Quantum bond vibrations in a C₁₈H₁₂ skeleton with one five-membered ring, two six-membered rings and one seven-membered ring

In a Su–Schrieffer–Heeger model without Coulomb terms, 18 π electrons in all, each of spin ½, move on 18 carbon atoms, bonded along 1–2–3–4–5–6–1, 4–10–9–8–7–5, 8–15–14–13–12–11–9, 12–18–17–16–13. The one-electron matrix h has −t on each of the 21 bonds, and each t is the coordinate of its own untruncated oscillator, with the potential (t − 1)²/κ and the quantum ω. In units of an unstrained bond's hopping, κ = 0.6 and ω = 0.1. Enclose the ground energy E, counted from the free oscillators' zero-point energy.

Bounds are rounded outwards (lower ones down, upper ones up), and both terms of a bond's energy are rounded so as to lower it. The tables' gaps come from the printed numbers.

At t = 1, det(x + h) = x¹⁸ − 21x¹⁶ + 180x¹⁴ − 2x¹³ − 818x¹² + 26x¹¹ + 2145x¹⁰ − 124x⁹ − 3309x⁸ + 276x⁷ + 2926x⁶ − 298x⁵ − 1369x⁴ + 144x³ + 284x² − 24x − 16. The occupied Hückel levels are −2.450, −2.224, −1.821, −1.513, −1.251, −1.177, −0.914, −0.652, −0.364, which before rounding give −24.733. A Lewis structure that doubles 1–6, 2–3, 4–10, 5–7, 8–15, 9–11, 12–18, 13–14, 16–17, at t = 1.6, gives E ≤ −9·2.6 = −23.4.

At any geometry the electrons' energy is at least −tr|X|, with X = h − μ, and tr|X| ≤ tr(A + XA⁻¹X)/2 for every matrix A > 0. That is quadratic in the t's, so H lies above a set of softened harmonic oscillators. For μ = 0 and a diagonal A, each atom adds −A/2. A bond gains −ct², with c the mean of 1/A on its two atoms, and its ground energy is −c/(1 − κc) + (ω/2)(√(1 − κc) − 1).
A = 2.1, as in McClelland's bound, gives E ≥ −18·1.05 − 21(0.6667 + 0.0078) = −33.0645. Better, take A = 2 on the twelve atoms with two bonds and 2.4 on the six atoms with three bonds:
six bonds of type 2–2: c = 1/2, 1 − κc = 7/10, energy −0.7143 − 0.0082
twelve bonds of type 2–3: c = 11/24, 1 − κc = 29/40, energy −0.6322 − 0.0075
three bonds of type 3–3: c = 5/12, 1 − κc = 3/4, energy −0.5556 − 0.0067
So E ≥ −(12·2 + 6·2.4)/2 − 6·0.7225 − 12·0.6397 − 3·0.5623 = −32.8983.

From above, relaxing the bonds to t = 1 + κp, with p the bond order, moves the levels to −3.28, −2.99, −2.46, −2.09, −1.73, −1.61, −1.22, −0.92, −0.58, at an elastic cost of 4.523. From the unrounded levels, that determinant gives E ≤ −29.226, and mixing in states with one phonon and one electron–hole pair gives E ≤ −29.289 (40 ms). The unrounded levels' HOMO–LUMO gap goes from 0.600 to 0.954. The tables give upper minus lower bound relative to the upper bound's gain over Hückel, here 4.556. The choice A = |X|, with μ at the Fermi level, makes the inequality exact at one geometry. At the relaxed one its diagonal is 1.84, 1.85, 1.79, 2.14, 2.14, 1.79, 1.71, 2.11, 2.13, 1.69, 1.66, 2.09, 2.05, 1.78, 1.75, 1.71, 1.82, 1.71. The first two rows are worked above, and each later bound is a separate certificate with a full matrix A.
A | E ≥ | gap
a number | −33.0645 | 83%
by number of bonds | −32.8983 | 79%
|X| with every t ≈ 1.35 | −29.605 | 6.9%
|X| at the relaxed geometry | −29.496 | 4.5%
optimized (50 ms) | −29.490 | 4.4%

At the relaxed geometry the comparison potential touches the true one and is convex, so for classical nuclei that geometry is the global minimum (to 10⁻⁶ in energy). The optimized A leaves frequencies of 0.61 to 0.86 times ω. Against the determinant it loses 0.264, 1.9% of that in the potential's minimum and 98.1% in zero-point energy, while the phonon admixture gains 0.063. Uncertified:
bonds | Hückel p | relaxed t | mean t in the lower bound
1–2 | 0.59 | 1.33 | 1.34
1–6 | 0.73 | 1.45 | 1.45
2–3 | 0.73 | 1.46 | 1.45
3–4 | 0.54 | 1.31 | 1.31
4–5 | 0.49 | 1.30 | 1.30
4–10 | 0.59 | 1.36 | 1.35
5–6 | 0.54 | 1.31 | 1.32
5–7 | 0.59 | 1.35 | 1.35
7–8 | 0.63 | 1.39 | 1.39
8–9 | 0.46 | 1.28 | 1.28
8–15 | 0.51 | 1.28 | 1.28
9–10 | 0.61 | 1.38 | 1.38
9–11, 12–18 | 0.54 | 1.30 | 1.30
11–12, 13–16 | 0.64 | 1.42 | 1.40
12–13 | 0.41 | 1.22 | 1.23
13–14 | 0.53 | 1.29 | 1.29
14–15 | 0.74 | 1.47 | 1.46
16–17 | 0.61 | 1.34 | 1.34
17–18 | 0.70 | 1.45 | 1.43

one change | range of relaxed t | E ≥, relaxed A | E ≥, optimized A | E ≤ | gap
ω = 0.03 | as above | −29.308 | −29.307 | −29.246 | 1.4%
ω = 0.3 | as above | −30.033 | −29.990 | −29.395 | 13%
ω = 0.5 | as above | −30.570 | −30.463 | −29.485 | 21%
ω = 1 | as above | −31.912 | −31.567 | −29.662 | 39%
κ = 0.1 | 1.04 to 1.07 | −25.532 | −25.532 | −25.492 | 5.3%
κ = 0.2 | 1.08 to 1.15 | −26.328 | −26.327 | −26.250 | 5.1%
κ = 0.3 | 1.12 to 1.23 | −27.121 | −27.119 | −27.009 | 4.8%
κ = 1.2 | 1.40 to 2.02 | −34.245 | −34.233 | −33.888 | 3.8%
κ = 1.5 | 1.47 to 2.32 | unstable | −36.623 | −36.224 | 3.5%